Temple's bound or Lehmann's? 6 electrons in 6 orbitals of ketene with its C2–O bond stretched to 2.40 Å

Ketene (C₂H₂O, SMILES C=C=O, with its heavy atoms numbered from the left), with its C2–O bond stretched from 1.16 to 2.40 Å. It lies in the yz plane. Bond lengths in Å: C1–C2 1.29. We keep 6 electrons in 6 localized RHF/6-31G orbitals, and freeze the other 16. Filled in the mean field: 1 = sp(C2), 2 = py(O), 3 = πx(C1–C2). Empty: 4 = py(C2), 5 = πx*(C1–C2), 6 = pz(O).
H = Σ h_pq E_pq + ½ Σ (pq|rs) (E_pq E_rs − δ_qr E_ps), where E_pq = a†_p↑ a_q↑ + a†_p↓ a_q↓. It is defined by these rounded integrals, in millihartree, with h_pq = h_qp and (pq|rs) = (qp|rs) = (rs|pq). Any others are small, and are set to zero.
h11 = −2443, h22 = −2193, h33 = −1965, h44 = −2107, h55 = −1763, h66 = −2234, h16 = 7, h24 = −1, h35 = 297
(11|11) = 629, (11|22) = 274, (11|33) = 383, (11|44) = 541, (11|55) = 439, (11|66) = 315, (22|22) = 793, (22|33) = 170, (22|44) = 212, (22|55) = 183, (22|66) = 706, (33|33) = 461, (33|44) = 425, (33|55) = 471, (33|66) = 189, (44|44) = 606, (44|55) = 466, (44|66) = 242, (55|55) = 506, (55|66) = 207, (66|66) = 775
(13|13) = 31, (14|14) = 83, (15|15) = 54, (16|16) = 41, (26|26) = 39, (34|34) = 14, (35|35) = 142, (45|45) = 19, (46|46) = 5
(11|16) = −79, (11|24) = 10, (11|35) = −136, (22|16) = 87, (22|24) = −29, (22|35) = −36, (33|16) = −50, (33|24) = 8, (33|35) = 8, (44|16) = −79, (44|24) = 13, (44|35) = −106, (55|16) = −61, (55|24) = 9, (55|35) = −14, (66|16) = 91, (66|24) = −23, (66|35) = −46
(12|14) = 5, (12|26) = 8, (13|15) = −39, (13|36) = −7, (13|56) = 9, (14|46) = −19, (15|36) = 9, (15|56) = −13, (16|24) = −7, (16|35) = 24, (34|45) = −14

The aim is a narrow proved window on the lowest singlet level of one symmetry. The exact low levels and their states were computed first, by diagonalization. No proof relies on them, but they were used to pose the problem, and help to choose the symmetry, where to start, which bounds to try or keep and when to stop. A ket such as |ud2u0d⟩ is the normalized, spin-adapted configuration with those occupations n1, n2, …, where u and d are single electrons that raise and lower the running spin by ½ (Condon–Shortley phases, creators in orbital order). Numbers are shown rounded, so 0.00 need not be exactly zero, and bounds are rounded outwards. Any number whose inputs aren't all shown comes from unrounded values, and a list of the lowest or largest may stop within a tie.

Setting up
Every term of H conserves the parity of n2 + n4 and of n3 + n5. E₁ ≤ E₂ ≤ … are the levels of H on the 55 singlet configurations of 6 electrons with n2 + n4 even and n3 + n5 even.
Measure energies from ⟨222000|H|222000⟩ = 2h11 + 2h22 + 2h33 + (11|11) + (22|22) + (33|33) + 4(11|22) + 4(11|33) + 4(22|33) − 2(13|13) = −2·2443 − 2·2193 − 2·1965 + 629 + 793 + 461 + 4·274 + 4·383 + 4·170 − 2·31 = −8073. The mean field of |222000⟩, F_pq = h_pq + Σ_r n_r [(pq|rr) − ½(pr|rq)], has F11 = −531, F22 = −512, F33 = −429, F44 = 152, F55 = 227 and F66 = 106, with the rest at most 1 in size.
The lowest diagonal energies:
  |222000⟩ at 0
  ⟨202002|H|202002⟩ = 2F66 − 2F22 + (22|22) + (66|66) − 4(22|66) + 2(26|26) = 2·106 + 2·512 + 793 + 775 − 4·706 + 2·39 = 58 (py(O)² → pz(O)²)
  |ud2u0d⟩ at 129.5, |uu2d0d⟩ at 282.5, |ududud⟩ at 398, |u2200d⟩ at 404

A trial state for E₁
Let ψ be the normalized lowest state in a trial space of selected configurations, with the mean μ (an upper bound), the residual r = (H − μ)ψ and the variance σ² = |r|². Select |222000⟩. Then μ = 0.0 and σ² = 35300. Adding a configuration f, with residual r and Δ = H_ff − μ, should lower μ by the second-order gain √(Δ²/4 + r²) − Δ/2 ≈ r²/Δ. Each addition cancels its share of σ², but brings new residuals.
Candidates to add:
  |220020⟩ (πx² → πx*²): r = 142, Δ = 679, gain 29, share 57%
  |202002⟩: r = 39, Δ = 58, gain 20, share 4%
  |022200⟩ (sp(C2)² → py(C2)²): r = 83, Δ = 603, gain 11, share 19.5%
  |022020⟩ (sp(C2)² → πx*²): r = 54, Δ = 1003, gain 2.9, share 8%
Add |220020⟩, |202002⟩ and |022200⟩, the best three of these for μ. Then μ = −51.9 and σ² = 10100. Choosing by share gives μ = −40.7, σ² = 5940. If the first level is E and the second is at least β > μ, then ⟨(H − E)(H − β)⟩ ≥ 0 gives Temple's bound E ≥ μ − σ²/(β − μ), whose last term is the loss.

How many states to follow
The eigenvalues θ₁ ≤ θ₂ ≤ … of H in a trial space of selected configurations (Ritz values) bound the levels from above. Their unit vectors φ_k, with the largest coefficient positive, have residuals r_k = (H − θ_k)φ_k outside that space. Select |222000⟩, |202002⟩, |ud2u0d⟩, |220020⟩, |022200⟩, |200022⟩, |002202⟩ and |002022⟩. Their matrix's lower triangle:
  |222000⟩: 0
  |202002⟩: 39, 58
  |ud2u0d⟩: 7, 0, 129.5
  |220020⟩: 142, 0, 0, 679
  |022200⟩: 83, 0, 0, 0, 603
  |200022⟩: 0, 142, 0, 39, 0, 757
  |002202⟩: 0, 83, 7, 0, 39, 0, 689
  |002022⟩: 0, 54, 0, 0, 0, 31, 19, 1075
The lowest Ritz values are −58.8, 38.1, 129.7 and 595.4, and |r₁|² = 6130. As no β can pass θ₂, Temple's bound for φ₁ must lose at least 6130/97 = 63. Lehmann's bound is Temple's for m states at once. If level m + 1 is at least β > θ_m, then levels 1 to m are at least the eigenvalues, in order, of the matrix L_kl = θ_k δ_kl − r_k·r_l/√((β − θ_k)(β − θ_l)).
Up to E₅, the exact levels have gaps of over 25 above E₁, E₂ and E₃. A proof was sought for each. To show Lehmann's bound, the gap above E₂ was picked, by comparing the results for two or more states, leaving out any that needed a longer proof. So follow two states.

A lower bound on E₃
Gershgorin's theorem, with positive weights w, comes from a square (w_g c_f ± w_f c_g)² in the amplitudes of each two coupled configurations. Outside a chosen model space, it puts H above the diagonal matrix G_f = H_ff − R_f/w_f, with R_f = Σ |H_fg| w_g over the others outside. If the model space has m configurations, then by min-max level m + 1 is at least the lowest row G_f.
Take |222000⟩ and |ud2u0d⟩ as the model space. Equal weights give:
  |202002⟩: 58 − (142 to |200022⟩ + 83 to |002202⟩ + 54 to |002022⟩ + 111 to 7 others) = −332
  |uu2d0d⟩: 282.5 − (169 to |2u2d00⟩ + 142 to |uu0d2d⟩ + 33 to |u2200d⟩ + 247.6 to 16 others) = −309
  |u2200d⟩: 404 − (241.83 to |022002⟩ + 142 to |u2002d⟩ + 91.22 to |u2d0ud⟩ + 282 to 11 others) = −353.05
The other 50 rows are at least −265. So E₃ ≥ −354. No weights can lift every row above a configuration's second-order energy, the lowest root of t = H_ff − Σ H_fg²/(H_gg − t), since each neighbour g needs w_g ≥ |H_fg| w_f/(H_gg − t). The lowest root, for |202002⟩, is t = 58 − 142²/(757 − t) − 83²/(689 − t) − 54²/(1075 − t) − … = 15. The true limit for weights is −1 (computed), the lowest level outside the model space if every coupling is made negative. To reach a target t, start at w = 1 and keep raising each weight to the first whole number above R_f/(H_ff − t).
Take the target t = −5, which bisection finds to be the highest multiple of 5 that weights of up to 200 reach. 12 rows fall short, the worst needing 390/63 = 6.2 for |202002⟩, 592/287.5 = 2.1 for |uu2d0d⟩ and 757/409 = 1.9 for |u2200d⟩. The weights settle at 156 for |202002⟩; 87 for |uu2d0d⟩; 69 for |2u2d00⟩; 62 for |ududud⟩; 55 for |uuddud⟩; 2 to 47 for 46 more; 1 elsewhere. For example:
  |202002⟩: 58 − (142·33 to |200022⟩ + 83·31 to |002202⟩ + 2536 to 8 others)/156 = −5
  |uu2d0d⟩: 282.5 − (169·69 to |2u2d00⟩ + 142·28 to |uu0d2d⟩ + 9355 to 17 others)/87 = −5
So E₃ ≥ −5.

Trial states for E₁
Select |222000⟩, |202002⟩, |ud2u0d⟩, |220020⟩, |022200⟩, |200022⟩, |002202⟩ and |002022⟩, and follow two states. Then θ = (−58.77, 38.1) and |r|² = (6130, 4910). Here φ₁ = 0.87|222000⟩ − 0.44|202002⟩ − 0.17|220020⟩ − 0.11|022200⟩ + …; φ₂ = 0.87|202002⟩ + 0.44|222000⟩ − 0.17|200022⟩ − 0.11|002202⟩ + …. With β = −5, which isn't above θ₂, there's no bound yet.
Large residuals:
  |20u0d2⟩: H_ff = 537, r₁ = 8.4, r₂ = −0.87·28 + 0.165·59 − 0.038·55 = −17
  |u2d0ud⟩: H_ff = 618.5, r₁ = −0.87·33 + 0.17·6 = −28, r₂ = −14
  |u0220d⟩: H_ff = 938, r₁ = −23, r₂ = 0.87·27 + 0.106·190 − 0.057·11 + 0.025·14 = 43
  |u0202d⟩: H_ff = 1214, r₁ = −9.8, r₂ = 0.87·18 + 0.038·147 − 0.17·9.9 = 20
  |022020⟩: H_ff = 1003, r₁ = 0.87·54 − 0.17·31 − 0.11·19 + 0.018·39 = 40, r₂ = 18
  |022002⟩: H_ff = 1500, r₁ = 0.87·41 − 0.11·5 − 0.034·7 = 35, r₂ = 17
  |020220⟩: H_ff = 1258, r₁ = −0.11·142 − 0.17·83 = −30, r₂ = −15
  |000222⟩: H_ff = 1364, r₁ = 15, r₂ = −0.106·142 − 0.165·83 − 0.038·14 = −29
Add all but |022002⟩ and |020220⟩, the best six of these for θ₂. Then θ = (−62.38, 33.6) and |r|² = (2900, 1710). Choosing by |r₂| gives θ = (−62.0, 33.7), |r|² = (2580, 1670).
Large residuals:
  |202200⟩: H_ff = 1879, r₁ = −10, r₂ = 21
  |200202⟩: H_ff = 649, r₁ = −2.7, r₂ = 5.2
  |u2200d⟩: H_ff = 404, r₁ = 5.3, r₂ = −10
  |uu2d0d⟩: H_ff = 282.5, r₁ = −13, r₂ = −6.6
  |u0022d⟩: H_ff = 1666, r₁ = 8.2, r₂ = −17
  |022002⟩: H_ff = 1500, r₁ = 34, r₂ = 17
  |020220⟩: H_ff = 1258, r₁ = −31, r₂ = −14
  |0u2d02⟩: H_ff = 607, r₁ = −3.7, r₂ = 11
Add all but |200202⟩ and |020220⟩, the best six of these for θ₂. Then θ = (−63.77, 31.6) and |r|² = (1680, 1330). Choosing by |r₂| gives θ = (−64.0, 31.9), |r|² = (662, 614).
The largest |r| are 31 on |020220⟩, 21 on |2u2d00⟩ and 13 on |ud0u2d⟩. Totals above each cut:
  above 20: two configurations, gain 0.95, 1.2, share 63%, 45%
  above 10: six configurations, gain 1.2, 1.6, share 83%, 74%
  above 5: 14 configurations, gain 1.4, 1.8, share 97%, 93%
  above 3: 19 configurations, gain 1.5, 2.0, share 99%, 98%
Here the gains are second-order estimates, and the shares are parts of |r|², for each state in turn. Add all above 5, and then any whose new residuals are above it, which takes the trial space from 20 to 44 configurations. Then θ = (−67.269, −38.274) and |r|² = (17.5, 48.1). With β = −5, L11 = −67.26896 − 17.545/62.27 = −67.5507, L22 = −38.2737 − 48.1/33.3 = −39.72 and L12 = 13.3/√(62.27·33.3) = 0.29. Its eigenvalues give E₁ ≥ −67.554 and E₂ ≥ −39.72.

Result
Here φ₁ = 0.83|222000⟩ − 0.40|202002⟩ − 0.23|ud2u0d⟩ − 0.16|220020⟩ + …; φ₂ = 0.69|ud2u0d⟩ − 0.41|uu2d0d⟩ − 0.38|2u2d00⟩ + 0.24|222000⟩ + ….
So E₁ lies in [−67.554, −67.268], a window of 0.286. Also E₂ lies in [−39.72, −38.273]. Diagonalization gives E₁ = −67.287, E₂ = −38.33 and E₃ = 32 (computed). Even with the exact E₂ as β, Temple's bound for φ₁ would lose 17.54/28.9 = 0.61.